Intermediate Hamiltonians for a charge screened by an exponential cloud

In the continuum in three dimensions, H = −½∇² + V(r) in atomic units, with V(r) = −(1/r + 0.1)e^(−0.2r). Bound the lowest level E with ℓ = 0 and with ℓ = 1, by splitting off a solvable Coulomb Hamiltonian H₀ and projecting the rest on N functions. Errors, in brackets, are relative to the binding energy.

Bounds are rounded outwards (lower ones down, upper ones up), and the Sturmians' κ and Z in the safe direction. Errors come from the printed numbers.

Write H = H₀ + W with W > 0. By Cauchy–Schwarz, W ≥ Σ|i⟩(B⁻¹)ᵢⱼ⟨j| for any N functions, where Bᵢⱼ = ⟨i|1/W|j⟩. Bazley takes H₀'s lowest eigenstates, so the levels are bounded below by those of an N×N matrix, but capped at the first level of H₀ that is left out. Ritz's upper bound uses ⟨i|W|j⟩ in place of B⁻¹. Integrals and eigenvalues are enclosed in interval arithmetic, and errors are measured from the middle of a validated node count's interval. The tables give that matrix's lowest eigenvalue, the cap, and the resulting bounds.

For ℓ = 0, −0.40158413 < E < −0.40158412, and the next level is between −0.0397752 and −0.0397750. The base potential −1/r leaves W = 1/r + (−1/r − 0.1)e^(−0.2r). H₀'s levels begin −0.5, −1/8 and −1/18, and its first two reduced radial functions are r e^(−r) and (1 − r/2)r e^(−r/2). In the first, ⟨1/W⟩ ≈ 10.16333, whose inverse 0.0983929 replaces ⟨W⟩ = 131/1331 ≈ 0.0984222. For N = 2, with normalized functions, B ≈ [[10.16333, −0.1385039], [−0.1385039, 11.72282]] and B⁻¹ ≈ [[0.0984088, 0.00116269], [0.00116269, 0.0853174]].
N | matrix's lowest | cap | lower | Ritz | lower, next level
1 | −0.4016071 | −1/8 | −0.401608 (0.0059%) | −0.4015777 (0.0016%) | −0.1250 (214%)
2 | −0.4015949 | −1/18 | −0.401595 (0.0027%) | −0.4015820 (0.00053%) | −0.0556 (40%)
3 | −0.40159297 | −1/32 | −0.4015930 (0.0022%) | −0.4015826 (0.00038%) | −0.039824 (0.12%)
4 | −0.40159228 | −0.02 | −0.4015923 (0.0020%) | −0.4015827 (0.00035%) | −0.039819 (0.11%)
6 | −0.40159177 | −1/98 | −0.4015918 (0.0019%) | −0.4015829 (0.00031%) | −0.039814 (0.098%)

Bound Coulomb states are not complete, but the Sturmians Sₙ, which are r e^(−κr) times Laguerre polynomials orthonormal in the weight 1/r, are. With a base −Z/r, they make H₀ + ½κ² diagonal, with entries κ(n + 1) − Z for n = 0, 1, …. Projecting W on Sₙ/r then proves E ≥ −½κ² if that diagonal plus B⁻¹ is positive, and no omitted entry is negative. Any Z ≥ 1 keeps W positive, and Z is taken about as large as the omitted entries allow. The Ritz column uses its own κ, at which −½κ² is its result. For N = 1, κ = 0.896282 and Z = 1.79 give the entries −0.893718 and 0.002564, and B⁻¹ ≈ 0.89371834 lifts the first to 3.4×10⁻⁷. For N = 2, κ = 0.8962006 and Z = 2.6 give the entries −1.7037994, −0.8075988 and 0.0886018. Then B ≈ [[0.58605390, 0.024360932], [0.024360932, 0.55581964]], and the sum [[0.005642668, −0.07492287], [−0.07492287, 0.9948298]] has determinant 5.8×10⁻⁸.
N | κ | Z | lower | Sturmian Ritz | time
1 | 0.896282 | 1.79 | −0.401661 (0.019%) | −0.3957 (1.5%) | 70 ms
2 | 0.8962006 | 2.6 | −0.4015878 (0.00092%) | −0.401512 (0.018%) | 0.2 s
From below, two Sturmians beat the best result with six bound states.

For ℓ = 1, −0.03648655 < E < −0.03648654. With the base −1/r, H₀'s levels begin −1/8, −1/18 and −1/32, and its first two reduced radial functions are r²e^(−r/2) and (1 − r/6)r²e^(−r/3). In the first, ⟨1/W⟩ ≈ 11.28131, whose inverse 0.0886422 replaces ⟨W⟩ = 347/3888 ≈ 0.0892490. For N = 2, with normalized functions, B ≈ [[11.28131, −0.8617252], [−0.8617252, 15.68950]] and B⁻¹ ≈ [[0.0890156, 0.00488907], [0.00488907, 0.0640054]].
N | matrix's lowest | cap | lower | Ritz
1 | −0.036358 | −1/18 | −0.0556 (52%) | −0.03575 (2.0%)
2 | −0.0365160 | −1/32 | −0.036516 (0.081%) | −0.036413 (0.20%)
3 | −0.0365138 | −0.02 | −0.036514 (0.075%) | −0.036446 (0.11%)
4 | −0.0365118 | −1/72 | −0.036512 (0.070%) | −0.036456 (0.084%)
6 | −0.0365098 | −1/128 | −0.036510 (0.064%) | −0.036462 (0.067%)
The cap sets the lower bound on E at N = 1.

With Sturmians, the entries are κ(n + 2) − Z. For N = 1, κ = 0.334 and Z = 1 give the entries −0.332 and 0.002, and B⁻¹ ≈ 0.403360 lifts the first to 0.071. For N = 2, κ = 0.2752 and Z = 1.1 give the entries −0.5496, −0.2744 and 0.0008. Then B ≈ [[1.689539, 0.5074564], [0.5074564, 1.657376]], and the sum [[0.102220, −0.199575], [−0.199575, 0.390069]] has determinant 0.000043.
N | κ | Z | lower | Sturmian Ritz | time
1 | 0.334 | 1 | −0.0558 (53%) | none found | 0.1 s
2 | 0.2752 | 1.1 | −0.0379 (3.9%) | −0.0266 (27%) | 0.3 s
3 | 0.2709 | 1.35 | −0.03670 (0.59%) | −0.0344 (5.7%) | 0.4 s
4 | 0.27025 | 1.62 | −0.036518 (0.086%) | −0.03601 (1.3%) | 0.6 s
6 | 0.2701409 | 2.1 | −0.0364881 (0.0043%) | −0.036466 (0.056%) | 0.9 s
From below, six Sturmians beat the best result with six bound states.